Carrying a lower bound's operators from one geometry to the next: two empty orbitals and four lone pairs of selenoformaldehyde with its C–Se bond stretched to 4.50 Å

Selenoformaldehyde (CH₂Se, SMILES C=[Se]), with its C–Se bond stretched from 1.74 to 4.50 Å. It lies in the yz plane. We keep 8 electrons in 6 localized RHF/def2-SVP orbitals, and freeze the other 34. Filled in the mean field: 1 = sp(C), 2 = s(Se), 3 = px(Se), 4 = py(Se). Empty: 5 = px(C), 6 = pz(Se).

Let a_p and b_p remove an up and a down electron from orbital p, and E_pq = a_p†a_q + b_p†b_q. Then H = Σ h_pq E_pq + ½ Σ (pq|rs) (E_pq E_rs − δ_qr E_ps) is defined by these rounded integrals, with h_pq = h_qp and (pq|rs) = (qp|rs) = (rs|pq). Any others are set to zero. That can drop small repulsion integrals. With that and the rounding, this H is only a model of the active space. Energies are in millihartree.
h11 = −1816, h22 = −3105, h33 = −2534, h44 = −2534, h55 = −1582, h66 = −2549, h16 = −27, h26 = −39, h35 = 4
(11|11) = 617, (11|22) = 131, (11|33) = 129, (11|44) = 129, (11|55) = 529, (11|66) = 139, (22|22) = 483, (22|33) = 431, (22|44) = 431, (22|55) = 116, (22|66) = 431, (33|33) = 427, (33|44) = 377, (33|55) = 115, (33|66) = 377, (44|44) = 427, (44|55) = 115, (44|66) = 377, (55|55) = 610, (55|66) = 122, (66|66) = 427
(15|15) = 62, (16|16) = 2, (23|23) = 95, (24|24) = 95, (26|26) = 93, (34|34) = 25, (36|36) = 25, (46|46) = 25
(11|16) = −23, (11|26) = 20, (22|16) = 10, (33|16) = 9, (44|16) = 9, (55|16) = −21, (55|26) = 15, (66|16) = 10
(12|26) = 3, (15|56) = −3

E₀ is the lowest energy of this finite-basis H for 8 electrons with total spin 0. ⟨H⟩ is linear in the moments γ_pq = ⟨E_pq⟩ and Γ(pq|rs) = ⟨E_pq E_rs⟩ − δ_qr γ_ps, the spin-free one- and two-electron reduced density matrices (RDMs). As H is real, we can take the state to be real, with γ_pq = γ_qp and Γ(pq|rs) = Γ(rs|pq) = Γ(qp|sr). Minimizing ⟨H⟩ over all values of the moments that meet a chosen set of necessary conditions is a semidefinite program, and gives a lower bound (the variational 2-RDM method, or bootstrap).

Our operators are the excitations E_pq, the triplet excitations M_pq = √6 b_p†a_q, the singlet pairs S_pq = b_q a_p + b_p a_q, the triplet pairs T_pq = √6 a_q a_p, the hole pairs S† and T†, and c_p = √2 a_p and c†. The square roots only clear fractions. Averaging a state over all directions of its spin leaves γ and Γ unchanged, so we always do so, for trial states too. Then γ and Γ determine the averages of our operators' products.

The N-representability conditions that we impose are:
- Sum rules, two for the number of electrons and one for the total spin: Σ γ_pp = 8, Σ_r Γ(pq|rr) = 7γ_pq and Σ_r Γ(pr|rq) = −2γ_pq.
- Box bounds: 0 ≤ γ_pp ≤ 2, 0 ≤ Γ(pp|qq) ≤ 4, and any other γ is within ±1 and Γ within ±2.
- ⟨A†A⟩ ≥ 0 for each single operator A above.
- The square O†O has ⟨O†O⟩ ≥ 0 for every real combination O of the operators in a chosen basis, so that their moment matrix ⟨A†B⟩ is positive semidefinite. It has a block for each type of operator, and the constant 1 counts as type E. Complete blocks give the P (S, T), Q (S†, T†) and G (E, M) conditions.

This H is small enough to diagonalize, so we do that first. To make a trial state, we take the main kets of the exact lowest state, and optimize and round their amplitudes. This trial state, which we don't normalize, gives an upper bound. In its kets, pq creates the singlet pair a_p†b_q† + a_q†b_p†, and pp creates a_p†b_p†.
ψ = 100|13 22 44 56⟩ + 50|15 22 36 44⟩ − 10|11 22 35 44⟩ + 3|22 35 44 66⟩ + 2|16 22 33 44⟩ + |16 22 44 55⟩
Its energy is U ≈ −12017.009. The orbitals hold 1.01, 2.00, 1.00, 2.00, 1.00 and 0.99 electrons. By the gap we mean U minus the lower bound, and by a gain or loss a rise or fall of the lower bound. We also solve with complete blocks beforehand, and use that bound and E₀ to judge our progress and decide when to stop.

We start from 87 operators, and add 6 by a quick search that, after each solve, takes the candidate with the highest estimated gain per operator. That gives this basis:
Complete blocks: M, S†, T, T†
Block E: E11, E16, E33, E44, E55, E66
The bound is then −12023.05.

At each step we look for single operators or small groups that would rule out the current minimizer, and shortlist them, mainly by cheap estimates that use ψ. We try each candidate by solving again, and keep the one that raises the bound most per operator. Those that we show or work through are picked afterwards: the winner, and a sample that favours large gains and violations. Choices are made before rounding, and ties or very near ties are broken arbitrarily. Gains, losses and computed bounds follow from the rounded gaps, so a very small gain or loss shows as zero. Moments, matrix entries, weights and other diagnostics are each rounded from unrounded values, so they can disagree in the last digits, or show as zero when small. Numbers are computed in floating point unless they are called proved. Proved bounds are rounded outwards, and the windows between them come from the printed numbers. By the minimizer we mean the optimal moments, taken near their analytic centre if they aren't unique.

In tables, O combines the new operators, and perhaps some already in the basis, so that its square has a negative average at the minimizer.

Steps 1 to 4, showing only what we keep:
step | gap | add | O | ⟨O†O⟩ | in ψ | gain
1 | 6.04 | E61 | E55 − 0.9 E66 − 0.2 E61 − 0.1 E16 | −0.090 | 0.059 | 1.52
2 | 4.52 | E26 | E26 − 0.7 E33 + 0.6 E11 | −0.052 | 0.012 | 0.65
3 | 3.87 | S11, S16, S55 | S55 + 0.4 S11 − 0.3 S16 | −0.18 | 0.091 | 1.92
4 | 1.949 | S13, S15, S56 | S15 + 0.3 S13 − 0.2 S56 | −0.11 | 0.16 | 0.925

With 8 operators added, the gap is 1.024. We stop here, and accept this gap against the 0.438 that complete blocks would leave. We try removing each operator in turn, and drop 63 that add little. We keep these, with a gap of 1.106:
Block E: E11, E16, E26, E33, E44, E55, E61, E66
Block M: M21, M23, M25, M26
Block S: S11, S13, S15, S16, S55, S56
Block S†: all but S23†, S24† and S25†
Block T†: T23†, T25†

The dual solution is a certificate: it writes ⟨H⟩ as the bound plus nonnegative terms, such as weighted squares. A term's slack is its value in ψ, so the slacks add up to the gap and show where the bound, or ψ, falls short. In a tight certificate, an operator's square can therefore have a large weight only if the operator nearly annihilates ψ. A certificate's split into squares isn't unique, so squares that we quote in different places can come from different splits.

The sum-of-squares certificate for the conditions that we chose, rounded to rational numbers and verified in exact arithmetic, proves E₀ ≥ −12018.115. These are some of its main squares:
weight | operator | slack
149 | E11 + 0.84 E55 − 0.46 E33 − 0.46 E44 + … | 0.11
57 | S55 + 0.22 S11 − 0.03 S16 | 0.02
40 | S15† − 0.06 S13† − 0.03 S56† | 0.13
36 | S15 + 0.04 S13 − 0.04 S56 | 0.11
To see why E11 and E44 go together, note that E11|13 22 44 56⟩ = 0.5 E44|13 22 44 56⟩. So this ket of ψ is annihilated by E11 − 0.5 E44. Its square averages to 0.007 in ψ, against 1.0 for E11 alone.
Note that S15†|22 35 44 66⟩ = 0.5 S56†|13 22 44 56⟩. These kets have amplitudes 3 and 100 in ψ, so they cancel in S15† − 0.015 S56†. Its square averages to 0.00030 in ψ, against 0.00086 for S15† alone.
Note that S15|11 22 35 44⟩ = −0.5 S56|13 22 44 56⟩. These kets have amplitudes −10 and 100 in ψ, so they cancel in S15 − 0.05 S56. Its square averages to 0.00048 in ψ, against 0.0067 for S15 alone.

With the trial state, we have proved −12018.115 ≤ E₀ ≤ −12017.008, a window of 1.107. Our earlier diagonalization gave E₀ ≈ −12017.075, so the lower bound is off by 1.040 and the upper by 0.067.

The next geometry: two empty orbitals and four lone pairs of selenoformaldehyde with its C–Se bond stretched to 3.65 Å. We number each geometry's orbitals to match the last as well as we can, by their names, integrals and mean-field density, and carry each operator over by those numbers. H now has these integrals:
h11 = −2034, h22 = −3164, h33 = −2588, h44 = −2588, h55 = −1737, h66 = −2607, h12 = −9, h16 = −86, h26 = −63, h35 = 15
(11|11) = 606, (11|22) = 169, (11|33) = 164, (11|44) = 164, (11|55) = 523, (11|66) = 192, (22|22) = 483, (22|33) = 431, (22|44) = 431, (22|55) = 142, (22|66) = 427, (33|33) = 426, (33|44) = 377, (33|55) = 140, (33|66) = 374, (44|44) = 426, (44|55) = 139, (44|66) = 374, (55|55) = 610, (55|66) = 160, (66|66) = 420
(15|15) = 61, (16|16) = 14, (23|23) = 95, (24|24) = 95, (26|26) = 92, (34|34) = 25, (36|36) = 24, (46|46) = 24
(11|16) = −61, (11|26) = 31, (11|35) = 6, (22|12) = −2, (22|16) = 30, (22|35) = −6, (33|16) = 25, (33|35) = −6, (44|16) = 25, (44|35) = −5, (55|16) = −56, (55|26) = 23, (55|35) = 7, (66|16) = 28, (66|26) = 3, (66|35) = −4
(12|26) = 10, (13|15) = 2, (13|36) = 3, (14|46) = 3, (15|23) = 3, (15|56) = −8, (23|25) = −2

As before, we first diagonalize H, solve with complete blocks, and make a trial state:
ψ = 50|16 22 35 44⟩ + 25|15 22 36 44⟩ + 17|11 22 35 44⟩ − 4|22 35 44 66⟩ + 3|16 22 33 44⟩ − |11 26 35 44⟩
Its energy is U ≈ −12372.972. The orbitals hold 1.07, 2.00, 1.00, 2.00, 1.00 and 0.93 electrons.

With the same 38 operators, the bound is −12463.2 and the gap is 90.2. This is what removing some of them would lose, for the last H and for this one:
operator | loss before | loss now
E33 | 254.8 | 278
M25 | 0.794 | 4.8
S11 | 0.673 | 4.3
S15† | 2.12 | 6.5
S55† | 0.795 | 11.1
T25† | 0.791 | 3.4

Step 1. The gap is 90.2. We try 29 candidates, and show 7.
The off-diagonal moments that lower the minimizer's energy most, relative to ψ, are Γ(11|35) = −2 (0.06 in ψ; coefficient 12 in ⟨H⟩, counting every term with this moment), Γ(35|44) = 2 (0.11 in ψ; coefficient −10 in ⟨H⟩) and γ12 = 1 (0.02 in ψ; coefficient −18 in ⟨H⟩).
add | O | ⟨O†O⟩ | in ψ | gain
E35 | E11 + 0.9 E35 − 0.7 E44 | −4.5 | 1.4 | 35.4
E53 | E11 + 0.9 E53 − 0.7 E44 | −4.4 | 1.4 | 33.2
M31 | M25 − 0.8 M31 | −2.6 | 0.43 | 10.8
M35 | M21 − M35 | −7.8 | 0.46 | 5.8
M66 | M21 + 0.4 M66 | −0.37 | 0.49 | 8.6
S33 | S55 + 0.6 S33 | −0.24 | 0.003 | 1.5
T16†, T26† | T16† + T26† | −3.9 | 0.46 | 20.4
We keep E35, which moves an electron from px(C) to px(Se). The new certificate has E35 in the square of E11 + 0.97 E55 − 0.59 E44 + 0.34 E35 + …, with weight 17, and its cross terms with E35 supply 11 of the coefficient 12 of Γ(11|35) in ⟨H⟩.

Step 2. The gap is 54.8. We try 29 candidates, and show 7.
Off the diagonal, the energy is lowered most by γ12 = 1 (0.02 in ψ; coefficient −18 in ⟨H⟩), Γ(11|16) = 0.43 (0.31 in ψ; coefficient −122 in ⟨H⟩), Γ(15|23) = −2 (0.00 in ψ; coefficient 6 in ⟨H⟩) and Γ(15|32) = −2 (0.00 in ψ; coefficient 6 in ⟨H⟩).
add | O | ⟨O†O⟩ | in ψ | gain
E15, E23, E51 | E23 + 0.7 E15 + 0.7 E51 | −5.5 | 0.04 | 23.9
E21 | E21 − 0.7 E55 | −1.4 | 0.46 | 20.1
E53 | E16 + 0.9 E35 + 0.9 E53 + 0.9 E61 | −1.1 | 5.1 | 3.0
M11 | M21 + 0.7 M11 | −2.9 | 1.3 | 20.8
M16 | M16 + M26 | −3.8 | 0.48 | 21.3
T12†, T35† | T12† − T35† | −8.0 | 0.46 | 11.9
T16†, T26† | T16† + T26† | −3.9 | 0.46 | 21.2
We keep M16, which moves an electron from pz(Se) to sp(C) and flips its spin.

Steps 3 to 6, showing only what we keep:
step | gap | add | O | ⟨O†O⟩ | in ψ | gain
3 | 33.5 | M31 | M25 − 0.8 M31 | −2.5 | 0.43 | 10.9
4 | 22.61 | M35 | M21 − M35 | −7.9 | 0.46 | 9.78
5 | 12.83 | E21 | E21 − 0.7 E35 | −2.1 | 0.75 | 6.11
6 | 6.72 | E53 | E16 + 0.9 E35 + 0.9 E53 + 0.9 E61 | −1.2 | 5.1 | 0.75

With 6 operators added, the gap is 5.97. We stop here, and accept this gap against the 2.034 that complete blocks would leave. We try removing each operator in turn, and drop T23† and T25†, which add little. The gap is then 5.97.

The sum-of-squares certificate for the conditions that we chose, rounded to rational numbers and verified in exact arithmetic, proves E₀ ≥ −12378.95. These are some of its main squares:
weight | operator | slack
130 | E11 + 0.86 E55 − 0.49 E33 − 0.48 E44 + … | 0.1
89 | S22† + 0.27 S33† + 0.27 S44† + 0.26 S66† + … | 0.4
25 | S15 − 0.26 S56 + … | 0.1
18 | S36† + 0.22 S13† + … | 0.02
Note that E11|16 22 35 44⟩ = 0.5 E44|16 22 35 44⟩. So this ket of ψ is annihilated by E11 − 0.5 E44. Its square averages to 0.076 in ψ, against 1.2 for E11 alone.

With the trial state, we have proved −12378.95 ≤ E₀ ≤ −12372.97, a window of 5.98. Our earlier diagonalization gave E₀ ≈ −12373.37, so the lower bound is off by 5.58 and the upper by 0.40.

The next geometry: two empty orbitals and four lone pairs of selenoformaldehyde with its C–Se bond stretched to 3.00 Å. H now has these integrals:
h11 = −2318, h22 = −3225, h33 = −2641, h44 = −2645, h55 = −1910, h66 = −2645, h12 = −46, h16 = −157, h26 = −95, h35 = 48
(11|11) = 585, (11|22) = 216, (11|33) = 209, (11|44) = 208, (11|55) = 509, (11|66) = 270, (22|22) = 483, (22|33) = 428, (22|44) = 429, (22|55) = 171, (22|66) = 418, (33|33) = 420, (33|44) = 373, (33|55) = 170, (33|66) = 365, (44|44) = 423, (44|55) = 168, (44|66) = 366, (55|55) = 607, (55|66) = 219, (66|66) = 407
(12|12) = 5, (13|13) = 2, (14|14) = 2, (15|15) = 58, (16|16) = 46, (23|23) = 94, (24|24) = 94, (26|26) = 87, (34|34) = 24, (35|35) = 3, (36|36) = 23, (46|46) = 23, (56|56) = 5
(11|12) = 7, (11|16) = −98, (11|26) = 46, (11|35) = 20, (22|16) = 55, (22|26) = −3, (22|35) = −20, (33|16) = 44, (33|26) = 3, (33|35) = −20, (44|16) = 45, (44|26) = 3, (44|35) = −16, (55|16) = −98, (55|26) = 33, (55|35) = 27, (66|12) = 3, (66|16) = 37, (66|26) = 7, (66|35) = −12
(12|16) = 2, (12|26) = 20, (13|15) = 6, (13|36) = 6, (13|56) = −2, (14|46) = 6, (15|23) = 5, (15|25) = −2, (15|56) = −16, (16|26) = −3, (16|35) = −9, (23|25) = −8, (23|36) = 3, (24|46) = 3, (26|35) = 3, (34|45) = −2, (36|56) = −2

As before, we first diagonalize H, solve with complete blocks, and make a trial state:
ψ = 50|16 22 35 44⟩ + 41|11 22 35 44⟩ + 31|11 22 33 44⟩ + 23|15 22 36 44⟩ + 9|16 22 33 44⟩ − 7|22 35 44 66⟩ − 4|11 22 44 55⟩ − 3|11 26 35 44⟩ − 3|16 22 44 55⟩ − 3|22 33 44 55⟩ − 3|22 33 44 66⟩ − 2|11 33 44 66⟩ − |11 35 44 66⟩
Its energy is U ≈ −12798.588. The orbitals hold 1.35, 2.00, 1.09, 2.00, 0.91 and 0.65 electrons.

With the same 42 operators, the bound is −12852.6 and the gap is 54.0. This is what removing some of them would lose, for the last H and for this one:
operator | loss before | loss now
M16 | 3.93 | 9.6
M26 | 2.17 | 14.1
S16 | 2.02 | 7.2
S15† | 3.88 | 12.7
S16† | 66.6 | 137.7
S22† | 633 | 728
S33† | 301 | 327
S46† | 1.35 | 6.6
S66† | 285.6 | 290

Step 1. The gap is 54.0. We try 30 candidates, and show 10.
Terms with most slack, taking at most one from each block: 6.0(2 − Γ(25|56)) has 12; 4.0(2 − Γ(15|52)) has 8.
Off the diagonal, the energy is lowered most by γ26 = 0.13 (−0.04 in ψ; coefficient −190 in ⟨H⟩), Γ(16|22) = 0.74 (0.95 in ψ; coefficient 110 in ⟨H⟩), Γ(22|35) = 0.95 (0.52 in ψ; coefficient −40 in ⟨H⟩) and Γ(26|26) = −0.21 (−0.02 in ψ; coefficient 87 in ⟨H⟩).
add | O | ⟨O†O⟩ | in ψ | gain
M33 | M26 − 0.7 M33 | −2.4 | 1.3 | 3.9
M44 | M26 − M44 | −4.7 | <0.01 | 4.1
M55 | M21 + 0.8 M55 | −5.2 | 1.7 | 21.6
M61 | M35 + 0.6 M16 − 0.4 M61 | −0.39 | 0.80 | 2.3
M66 | M35 + 0.7 M66 | −1.0 | 1.0 | 2.8
S25 | S15 − 0.9 S25 | −3.0 | 1.0 | 16.1
S23† | S23† + 0.9 S36† | −2.3 | 0.27 | 4.8
S25† | S15† − S25† | −3.9 | 0.03 | 20.2
T16, T35 | T16 − T35 | −7.8 | 0.47 | 7.8
T16†, T35† | T16† − T35† | −8.0 | 0.46 | 7.9
We keep M55, which flips the spin in px(C). The new certificate has M55 in the square of M35 − 0.46 M26 − 0.31 M55 − 0.3 M21 + …, with weight 11, and its cross terms with M55 supply all of the coefficient −4 of Γ(15|52) in ⟨H⟩.

Step 2. The gap is 32.4. We try 30 candidates.
Terms with most slack: the square of M35 − 0.23 M21 − 0.23 M55 − 0.05 M26 + … with weight 15 has 5; 2.5(2 + Γ(15|63)) has 5.
Off the diagonal, the energy is lowered most by γ26 = 0.11 (−0.04 in ψ; coefficient −190 in ⟨H⟩), Γ(22|35) = 0.98 (0.52 in ψ; coefficient −40 in ⟨H⟩), Γ(16|22) = 0.79 (0.95 in ψ; coefficient 110 in ⟨H⟩) and Γ(26|26) = −0.18 (−0.02 in ψ; coefficient 87 in ⟨H⟩).
As a check, we then solve for each operator not yet in block M, with these gains: M11 → 2.7; M12 → 0.5; M13 → 0.0; M14 → 0.0; M15 → 1.6; M22 → 0.6; M24 → 0.0; M32 → 0.0; M33 → 0.2; M34 → 0.0; M36 → 0.0; M41 → 0.0; M42 → 0.0; M43 → 0.0; M44 → 0.1; M45 → 0.0; M46 → 0.0; M51 → 1.1; M52 → 0.0; M53 → 0.2; M54 → 0.0; M56 → 0.0; M61 → 1.5; M62 → 2.0; M63 → 0.0; M64 → 0.0; M65 → 4.3; M66 → 2.5.
And for each not yet in block S: S12 → 0.4; S14 → 0.0; S22 → 0.0; S23 → 0.0; S24 → 0.0; S25 → 0.4; S26 → 0.0; S33 → 0.1; S34 → 0.0; S35 → 1.0; S36 → 0.5; S44 → 0.0; S45 → 0.0; S46 → 0.0; S66 → 0.0.
The best of these is also the best of our candidates. We keep M65, which moves an electron from px(C) to pz(Se) and flips its spin.

Steps 3 to 7, showing only what we keep:
step | gap | add | O | ⟨O†O⟩ | in ψ | gain
3 | 28.08 | M11 | M21 − 0.7 M35 + 0.5 M11 | −0.31 | 0.41 | 2.21
4 | 25.87 | T16†, T35† | T16† − T35† | −7.0 | 0.46 | 4.53
5 | 21.34 | T12† | T12† − T35† | −1.6 | 0.26 | 3.90
6 | 17.44 | E12 | E26 − 0.1 E12 + 0.1 E53 + 0.07 E11 − 0.05 E44 | −0.0051 | 0.020 | 1.15
7 | 16.29 | 1 | E55 + 0.5 E35 − 0.2 E61 + 0.1 E53 − 0.9 | −0.024 | 0.18 | 1.41

With 8 operators added, the gap is 14.88. We stop here, and accept this gap against the 5.88 that complete blocks would leave. We try removing each operator in turn, and drop M31, M65, S13, S34†, S45† and S56†, which add little. The gap is then 14.94.

The sum-of-squares certificate for the conditions that we chose, rounded to rational numbers and verified in exact arithmetic, proves E₀ ≥ −12813.53. These are some of its main squares:
weight | operator | slack
252 | E11 + 0.79 E55 − 0.46 E16 − 2.06 + … | 2.3
115 | S22† + 0.21 S33† + 0.21 S44† + 0.19 S66† + … | 0.7
27 | E55 − 0.59 E44 − 0.47 E66 + 0.98 + … | 2.0
25 | S15 − 0.6 S56 | 0.4
Since S22† puts an electron into the nearly full s(Se), it nearly annihilates ψ, and its square averages to only 0.0020 there.

With the trial state, we have proved −12813.53 ≤ E₀ ≤ −12798.58, a window of 14.95. Our earlier diagonalization gave E₀ ≈ −12799.36, so the lower bound is off by 14.17 and the upper by 0.78.

Here is a summary, with the gap that each H has if we give it the final basis, or complete blocks:
C–Se in Å | gap at first | added | dropped | kept | gap then | with the final basis | with complete blocks
4.5 | 6.04 | 8 | 63 | 38 | 1.106 | 0.598 | 0.438
3.65 | 90.2 | 6 | 2 | 42 | 5.97 | 3.94 | 2.034
3 | 54.0 | 8 | 6 | 44 | 14.94 | 14.94 | 5.88